An exciton in a polarizable monolayer

The Rytova–Keldysh attraction with screening length r₀ = 5 is v = ∫₀^∞ e^(−t) dt/√(r² + 25t²). In excitonic units the relative motion in the continuum plane has H = −½∇² + V, with V = −v. Enclose E, the lowest level with angular momentum m = 2.

Bounds are rounded outwards (lower ones down, upper ones up), and coefficients so as to lower each tangent and raise the parabola. Gaps and percentages come from the printed numbers.

On radial functions, with measure r dr, H = −½(d²/dr² + (1/r)d/dr) + 2/r² + V. Near 0, v ≈ 0.2 ln(5.615/r) + 0.04r, and far out v ≈ 1/r − 25/r³. Since V ≥ −1/r, the Coulomb level with no nodes, n = 5/2, gives E ≥ −1²/(2·2.5²) = −2/25. V is convex in 1/r, so it lies above its tangent at r = 9, −0.0175 − 0.7082/r. Hence E ≥ −0.0175 − 0.7082²/(2·2.5²) ≥ −0.0577. V is concave in r², so it lies below the parabola −0.108 + 0.0002263r² that touches at r = 12. Its frequency is ω = √0.0004526, so E ≤ −0.108 + 3ω ≤ −0.0441.

The positive function ψ = r² (r + 2.6)^(0.728) exp(−0.331r) has
  Hψ/ψ = V − 0.0547805 + 0.1275/r + 0.940968/(r + 2.6) + 0.099008/(r + 2.6)².
Interval arithmetic shows that this exceeds −0.0552 everywhere, so by Barta's theorem E does too.
Some values, each from the unrounded v:
r | r·v | V | tangent | parabola | Hψ/ψ
0.3 | 0.179 | −0.597 | −2.38 | −0.108 | 0.109
1 | 0.379 | −0.379 | −0.726 | −0.108 | −0.0377
3 | 0.637 | −0.212 | −0.254 | −0.106 | −0.0533
5 | 0.755 | −0.151 | −0.159 | −0.102 | −0.0547
8 | 0.846 | −0.106 | −0.106 | −0.0935 | −0.0549
10 | 0.881 | −0.0881 | −0.0883 | −0.0854 | −0.0548
20 | 0.955 | −0.0477 | −0.0529 | −0.0175 | −0.0543
30 | 0.977 | −0.0326 | −0.0411 | 0.0957 | −0.0541
50 | 0.991 | −0.0198 | −0.0317 | 0.458 | −0.0541

Temple's E ≥ ⟨H⟩ − variance/(ρ − ⟨H⟩) needs a floor ρ under all but one level of m = 2. The tangent at r = 15, with n = 7/2, gives −0.00661 − 0.8315²/(2·3.5²) ≥ −0.03484. That is used as ρ. The trial φ = r² (1 + 0.35r)exp(−0.35r) has Hφ = r² (0.3675 − 0.0214375r)exp(−0.35r) + Vφ, so ⟨H⟩ ≈ 0.036750 − 0.091448 = −0.054698, the first term being kinetic, with variance 2.21e-6. Subtracting 2.21e-6/0.0199 gives E ≥ −0.05481.

Lehmann's and Ritz's bounds from r² (1 + αr)exp(−αr), with a geometric sequence of α chosen afresh in each row. The moments (uncertified) are Ritz's, and the variance is that of the mixture with the highest Temple bound. Gaps are relative to the binding at the best upper bound.
functions | first α | ratio | ⟨r⟩ | ⟨v⟩ | variance | lower | upper | gap/binding | seconds, given the α
1 | 0.35 | – | 10.8 | 0.0914 | 2.2e-6 | −0.05481 | −0.05469 | 0.0022 | 0.006
2 | 0.33 | 1.3 | 10.8 | 0.0918 | 3.5e-7 | −0.054728 | −0.054709 | 3.5e-4 | 0.007
3 | 0.33 | 1.3 | 10.8 | 0.0918 | 3.4e-7 | −0.0547195 | −0.0547096 | 1.8e-4 | 0.009
5 | 0.3 | 1.2 | 10.8 | 0.0919 | 3.6e-8 | −0.0547127 | −0.0547112 | 2.7e-5 | 0.01
8 | 0.2 | 1.3 | 10.8 | 0.0919 | 5.1e-10 | −0.054711302 | −0.054711276 | 4.8e-7 | 0.02

So −0.054711302 ≤ E ≤ −0.054711276. Half of the variance comes from r < 2.7 with one function, and from r < 0.67 with 8. Relative to the binding energy, the earlier lower bounds fall short of the best upper one by 46% (Coulomb), 5.5% (tangent) and 0.89% (Barta). With reduced mass 0.2 and mean permittivity 2, the units are 0.529 nm and 1360 meV, and the binding is about 74.4 meV.

Some low levels:
m, level | tangent | parabola | lower | upper
0, 1 | −0.2626 | −0.1576 | −0.211895 | −0.211894
1, 1 | −0.1071 | −0.0768 | −0.097623 | −0.097622
0, 2 | −0.1071 | −0.0441 | −0.076350 | −0.076339
2, 1 | −0.0577 | −0.0441 | −0.054712 | −0.054711
1, 2 | −0.0577 | −0.0278 | −0.047990 | −0.047985
0, 3 | −0.0577 | −0.01885 | −0.040026 | −0.040014
So 2p lies at least 0.0212 below 2s, with which 1/r makes it degenerate. The first two s levels' upper bounds give binding energies in the ratio 2.8, against 9 for 1/r.